Np⁴¹⁺ with a weaker or stronger exclusion principle

Np⁴¹⁺ (tellurium-like neptunium) has 52 electrons and a fixed nucleus, with H = Σᵢ(−½∇ᵢ² − 93/rᵢ) + W (continuum, nonrelativistic, atomic units), where W sums 1/rᵢⱼ over 1326 pairs. Suppose that the electrons were fermions with g spin states: g = 2 is the real case, and g = 52 has the same lowest energy as bosons. Bound the lowest energy E(g) for g = 1, 2, 3, 5, 8 and 52.

Bounds on energies and on their ratios are rounded outwards (lower ones down, upper ones up). Gaps and percentages come from the printed numbers.

Without W, shell n holds gn² particles at −4324.5/n²:

g | shell populations | Σ 1/(2n²) | E(g) ≥
1 | 1, 4, 9, 16, 22 | 61/25 | −21104
2 | 2, 8, 18, 24 | 15/4 | −32434
3 | 3, 12, 27, 10 | 77/16 | −41624
5 | 5, 20, 27 | 13/2 | −56219
8 | 8, 32, 12 | 26/3 | −74958
52 | 52 | 26 | −224874

Smearing the 52 electrons to Gaussians of width s lowers their repulsion, and their difference from a screening charge (charges q shaped like exp(−r²/a²)) has a positive Coulomb energy. Dropping that square gives Onsager's inequality W ≥ Σᵢu(rᵢ) − D, with u(r) = maxₛ[Σq erf(r/√(a² + s²))/r − 1/(√(2π)s)] and D = ΣΣqq′/√(π(a² + a′²)). That leaves independent electrons, whose lowest levels we add up. This holds for every g, with g(2l + 1) places in each level of −½∇² − 93/r + u.

For g = 1, (q, a) = (1.7, 0.025), (5.4, 0.069), (15.2, 0.17), (29.6, 0.42) gives D ≤ 4083.94 and, per electron, the lower bounds 1s −4027.30, 2s −829.09, 2p³ −819.37, 3s −283.51, 3p³ −277.58, 3d⁵ −265.88, 4s −121.71, 4p³ −118.28, 4d⁵ −111.58, 4f⁷ −102.01, 5s −62.95, 5p³ −61.05, 5d⁵ −57.40, 5f⁷ −52.27, 5g⁶ −46.03, so E(1) ≥ −12683.84 − 4083.94 ≥ −16768. Hartree–Fock for 1s 2s 2p³ 3s 3p³ 3d⁵ 4s 4p³ 4d⁵ 4f⁷ 5s 5p³ 5d⁵ 5f⁷ 5g⁶ gives E(1) ≤ −16599.

For g = 2, (q, a) = (1.5, 0.015), (5.8, 0.043), (16.1, 0.11), (28.5, 0.28) gives D ≤ 6374.04 (the unrounded sum of self-energies near 59.8, 312, 940, 1157 and cross terms near 216, 245, 172, 892, 658, 1721) and, per electron, the lower bounds 1s² −3869.73, 2s² −729.39, 2p⁶ −709.99, 3s² −231.19, 3p⁶ −221.44, 3d¹⁰ −202.80, 4s² −98.74, 4p⁶ −94.13, 4d¹⁰ −85.50, 4f⁶ −73.99, so E(2) ≥ −19338.40 − 6374.04 ≥ −25713. Hartree–Fock for [Kr] 4d¹⁰ 4f⁶ gives E(2) ≤ −25357.

For g = 3, (q, a) = (2.4, 0.014), (8.2, 0.043), (25.8, 0.12), (15.6, 0.3) gives D ≤ 8289.14 and, per electron, the lower bounds 1s³ −3744.17, 2s³ −661.77, 2p⁹ −634.30, 3s³ −203.70, 3p⁹ −191.43, 3d¹⁵ −168.47, 4s³ −90.62, 4p⁷ −85.52, so E(3) ≥ −24658.04 − 8289.14 ≥ −32948. Hartree–Fock for 1s³ 2s³ 2p⁹ 3s³ 3p⁹ 3d¹⁵ 4s³ 4p⁷ gives E(3) ≤ −32425.

For g = 5, (q, a) = (2.2, 0.01), (3.9, 0.024), (15.7, 0.053), (29.9, 0.16) gives D ≤ 11231.86 and, per electron, the lower bounds 1s⁵ −3560.93, 2s⁵ −583.48, 2p¹⁵ −543.48, 3s⁵ −177.39, 3p¹⁵ −163.05, 3d⁷ −138.54, so E(5) ≥ −33176.73 − 11231.86 ≥ −44409. Hartree–Fock for 1s⁵ 2s⁵ 2p¹⁵ 3s⁵ 3p¹⁵ 3d⁷ gives E(5) ≤ −43612.

For g = 8, (q, a) = (3.1, 0.0092), (5.1, 0.02), (27.6, 0.057), (16, 0.17) gives D ≤ 15625.41 and, per electron, the lower bounds 1s⁸ −3327.90, 2s⁸ −497.01, 2p²⁴ −442.94, 3s⁸ −159.41, 3p⁴ −143.54, so E(8) ≥ −43079.28 − 15625.41 ≥ −58705. Hartree–Fock for 1s⁸ 2s⁸ 2p²⁴ 3s⁸ 3p⁴ gives E(8) ≤ −57517.

For g = 52, (q, a) = (1.6, 0.0047), (13.1, 0.0097), (26.9, 0.018), (10.3, 0.033) gives D ≤ 62148.36 (the unrounded sum of self-energies near 217, 7058, 16038, 1283 and cross terms near 2194, 2611, 558, 19447, 4426, 8317) and, per electron, the lower bounds 1s⁵² −1891.56, so E(52) ≥ −98361.12 − 62148.36 ≥ −160510. Hartree–Fock for 1s⁵² gives E(52) ≤ −155358. By hand, 52 copies of exp(−ζr) with ζ = 93 − 5 × 51/16 = 77.0625 give −52ζ²/2 ≤ −154404.

Each gap, split by evaluating the steps in the determinant, against its exchange and self-interaction energy X (uncertified):

g | gap | gap/upper bound's size | smearing loss | dropped square | the rest | X | gap/X
1 | 169 | 1.0% | 63 | 104 | 2 | 299 | 0.57
2 | 356 | 1.4% | 156 | 196 | 4 | 375 | 0.95
3 | 523 | 1.6% | 234 | 284 | 5 | 428 | 1.2
5 | 797 | 1.8% | 359 | 432 | 6 | 504 | 1.6
8 | 1188 | 2.1% | 523 | 658 | 7 | 597 | 2.0
52 | 5152 | 3.3% | 2040 | 3073 | 39 | 1214 | 4.2

Thomas–Fermi theory would make E proportional to g^(2/3), which ratios of the bounds can test.

g | (g/2)^(2/3) | E(g)/E(2), certified | that scaling is
1 | 0.630 | 0.645 to 0.662 | too small
3 | 1.310 | 1.261 to 1.300 | too large
5 | 1.842 | 1.696 to 1.752 | too large
8 | 2.520 | 2.236 to 2.316 | too large
52 | 8.776 | 6.042 to 6.331 | too large

So the exclusion principle costs Np⁴¹⁺ between 129645 and 135153 hartree.